Completing the square for He₂H₂⁵⁺ as a rhombus

Nuclei 1,2 (charge 1) are at height z = 0, 1 from the z axis, at azimuths 0° and 180°; nucleus 3 (charge 2) is at (0,0,1.2); nucleus 4 (charge 2) is at (0,0,−1.2). They are held fixed. An electron in ℝ³, at distances r₁, …, r₄ from them, has H = −½Δ − 1/r₁ − 1/r₂ − 2/r₃ − 2/r₄ in atomic units. We bound its ground energy E from below by an inequality that holds point by point.

Bounds are rounded outwards (lower ones down, upper ones up), and the proved floor on W also leaves a small margin. Gaps, and the percentages of them closed, come from the printed numbers.

For any real vector field F, ‖∇ψ + Fψ‖² ≥ 0 shows that E is at least the infimum of W = V + ½div F − ½|F|², V being H's potential. With unit vectors uᵢ pointing away from the nuclei, div uᵢ = 2/rᵢ. So F = u₁ + u₂ + 2u₃ + 2u₄ cancels V exactly, but reaches |F| = 6 far away and proves only E ≥ −18.

The point group D₂h makes the sites within {1,2} and {3,4} equivalent. The distances are
site | to 1 | to 2 | to 3 | to 4
1 | 0 | 2 | 1.56 | 1.56
3 | 1.56 | 1.56 | 0 | 2.4

Keep those cusps but let F = Σ fᵢuᵢ weaken with tᵢ = rᵢ/(rᵢ + 1.5). Then V + ½div F = Σ [(fᵢ − Zᵢ)/rᵢ + ½uᵢ·∇fᵢ], Zᵢ being the charges. Tuning the coefficients, and then searching among round ones nearby, gives
f₁ = 1 − 4.5t₁ − 5t₁² + t₁t₂ + 2t₁(t₃+t₄),
f₃ = 2 − 0.5t₃ − t₃² + 2.5t₃(t₁+t₂) − 0.5t₃t₄,
and the others by symmetry. Far away every t is 1, so Σ fᵢ = 2×(−3.5) + 2×5 = 3 and W = −4.5. At some nearer points, in floating point, with W from the two rounded columns before it:
point | all tᵢ | all fᵢ | V + ½div F | ½F² | W
centroid | 0.40 0.40 0.44 0.44 | −0.73 −0.73 2.37 2.37 | −4.328 | 0.000 | −4.328
midway 1–3 | 0.34 0.52 0.34 0.55 | −0.34 −1.57 2.35 2.51 | −3.752 | 0.464 | −4.216
1.5 beyond 1, seen from the centroid | 0.50 0.70 0.65 0.65 | −0.85 −2.43 2.99 2.99 | −1.632 | 2.220 | −3.852
1.5 beyond 3, seen from the centroid | 0.66 0.66 0.50 0.72 | −2.08 −2.08 2.96 3.31 | −1.143 | 2.813 | −3.956
At a nucleus W stays finite, but can depend on the direction of approach: −4.33 ± 0.11 at 1 and −4.33 ± 0.10 at 3. The lowest value that a search finds is −4.628, at the distances 0.46, 1.9, 1.5, 1.5 from the nuclei. Points prove nothing between them, so interval arithmetic covers space, up to symmetry, with about 70000 boxes, and proves W ≥ −4.64 in all of them and beyond. Hence E ≥ −4.64.

W is concave in the coefficients, so tuning them is a convex problem. The proved floors below come from unrounded coefficients, tuned with a penalty on their size and a margin far away to spare boxes; the last column is the optimum without those, on sample points and uncertified. If ten million boxes give no proof, the penalty is raised, and the table counts only the last try. Gaps are measured from the top of −4.4162 ≤ E ≤ −4.4092, which 19 Sturmian shells give in 2.8 s.
terms in fᵢ | coefficients | E ≥ | gap/(−E) | boxes | time | optimum
tᵢ | 2 | −6.96 | 58% | 2000 | 0.8 s | −6.91
up to tᵢ² | 4 | −6.64 | 51% | 50000 | 0.5 s | −6.56
up to tᵢ⁴ | 8 | −4.94 | 12% | 500000 | 1.4 s | −4.93
up to tᵢ², tᵢtⱼ | 8 | −4.6 | 4.3% | 200000 | 1.9 s | −4.58
up to tᵢ³, tᵢtⱼ | 10 | −4.56 | 3.4% | 500000 | 3.9 s | −4.55
up to tᵢ⁴, tᵢtⱼ, tᵢ²tⱼ, tᵢtⱼ² | 20 | −4.449 | 0.90% | 6000000 | 24 s | −4.439

From the optimum −6.56, two more powers of tᵢ close 76% of the gap, and the products tᵢtⱼ instead close 92%. Leaving out one product and its symmetric partners lowers the optimum −4.58 to −4.65 for t₁t₃ (1.56 apart) and −4.62 for t₃t₄ (2.4 apart), but widens the fourth row's optimal gap by under a fifth for t₁t₂ (2 apart).